Saturation field of competing exchange on a bond-depleted face-centred cubic lattice, J = (0.8, −1, 1)

Spins 1/2 sit on an infinite face-centred cubic lattice with 1/4 of its bonds removed. Its 3D cell has four sites (A1 to A3, B), and A2(1,0,−1) is A2 shifted by (1,0,−1) cells. Each cell's 18 bonds form three symmetry classes:
class 1, J₁ = 0.8: A1–A2, A1–A2(1,0,−1), A1–A3, A1–A3(1,−1,0), A2–A3, A2–A3(0,−1,1) (making sheets)
class 2, J₂ = −1: A1–B, A1–B(0,−1,−1), A2–B, A2–B(−1,−1,0), A3–B, A3–B(−1,0,−1) (making separate nets)
class 3, J₃ = 1: A1–A2(1,0,0), A1–A2(0,0,−1), A1–A3(1,0,0), A1–A3(0,−1,0), A2–A3(0,−1,0), A2–A3(0,0,1) (making a connected net)
H = Σ J Sᵢ·Sⱼ − h Σ Sᶻᵢ counts each bond once, with ħ = 1. Bound h*, the least h at which the fully polarized state is a ground state.

Bounds are rounded outwards (lower ones down, upper ones up), and a tiny safety margin can shift even round values. Gaps come from the printed bounds.

Let p₁, p₂, p₃ average the singlet projector Π = 1/4 − S·S by class, and n average ν = 1/2 − Sᶻ. A cell's energy exceeds the polarized state's by −4.8 p₁ + 6p₂ − 6p₃ + 4hn. Since 0 ≤ Πᵢⱼ ≤ νᵢ + νⱼ, and the antiferromagnetic couplings sum to 7.2 at A1 and 0 at B, h* ≤ 7.2.

Give a magnon, or one flipped spin, the amplitudes u = 1, 0, −1, 0 on A1, A2, A3, B in every cell. A bond's Π is then (Δu)²/2, and by class Σ(Δu)² is 4 × 1² + 2 × 2² = 12, 4 × 1² = 4 and 4 × 1² + 2 × 2² = 12. So h* ≥ (0.8 × 12 − 4 + 12)/(2 × 2) = 22/5 = 4.4.

A search for compact bound states of two, three or four magnons found none that beats one magnon.

Spread the coefficients of −4.8 p₁ + 6p₂ − 6p₃ + 4hn over a cluster to make an operator W, perhaps with added terms whose weights cancel over equivalent places. If W ≥ 0, then summing its symmetry copies shows that no state lies below the polarized one, so h* ≤ h. Here is one of 12 clusters tried with tuned weights, the best trade-off of bound and simplicity in its size range:
I, a tetrahedron with two of its 21 neighbours: A1, A2, A3, B, A1(0,0,1), A3(0,0,1)
The table has the best h at which a search by Newton's method certified each, to 0.001, with the number of free weights in brackets.
cluster | sites | equal weights | tuned weights | added pair terms | added three-site terms | gap relative to 4.400 | seconds
I | 6 | 7.952 | 4.401 (5) | 4.401 (11) | 4.401 (16) | 0.023% | 0.6

At h = 4.41, number the sites of I from 1 to 6 and share out these weights evenly:
Π, class 1, total −4.8: −1.2 over 1–2, 2–3; −0.6 over 1–3; −3 over 5–6
Π, class 2, total 6: 4 over 1–4, 3–4; 2 over 2–4
Π, class 3, total −6: −6 over 2–5, 2–6
ν, A sites, total 13.23: −0.19 over 1, 3; 4.41 over 2; 9.01 over 5, 6
ν, B sites, total 4.41: 4.41 over 4
With 1 to 6 flipped spins, W's lowest levels are 0.0050, 0.010, 0.82, 4.2, 8.6, 18. Interval Cholesky factorization proves W ≥ 0.0049 outside the polarized state, where it vanishes, so h* ≤ 4.41. The table's 4.401 comes from a separate certificate at that h, with the weights tuned to seven decimals.

The best upper bound is the table's entry for I with tuned weights, whose certificate isn't printed. So 4.400 ≤ h* ≤ 4.401. The two sides are only 0.001 apart.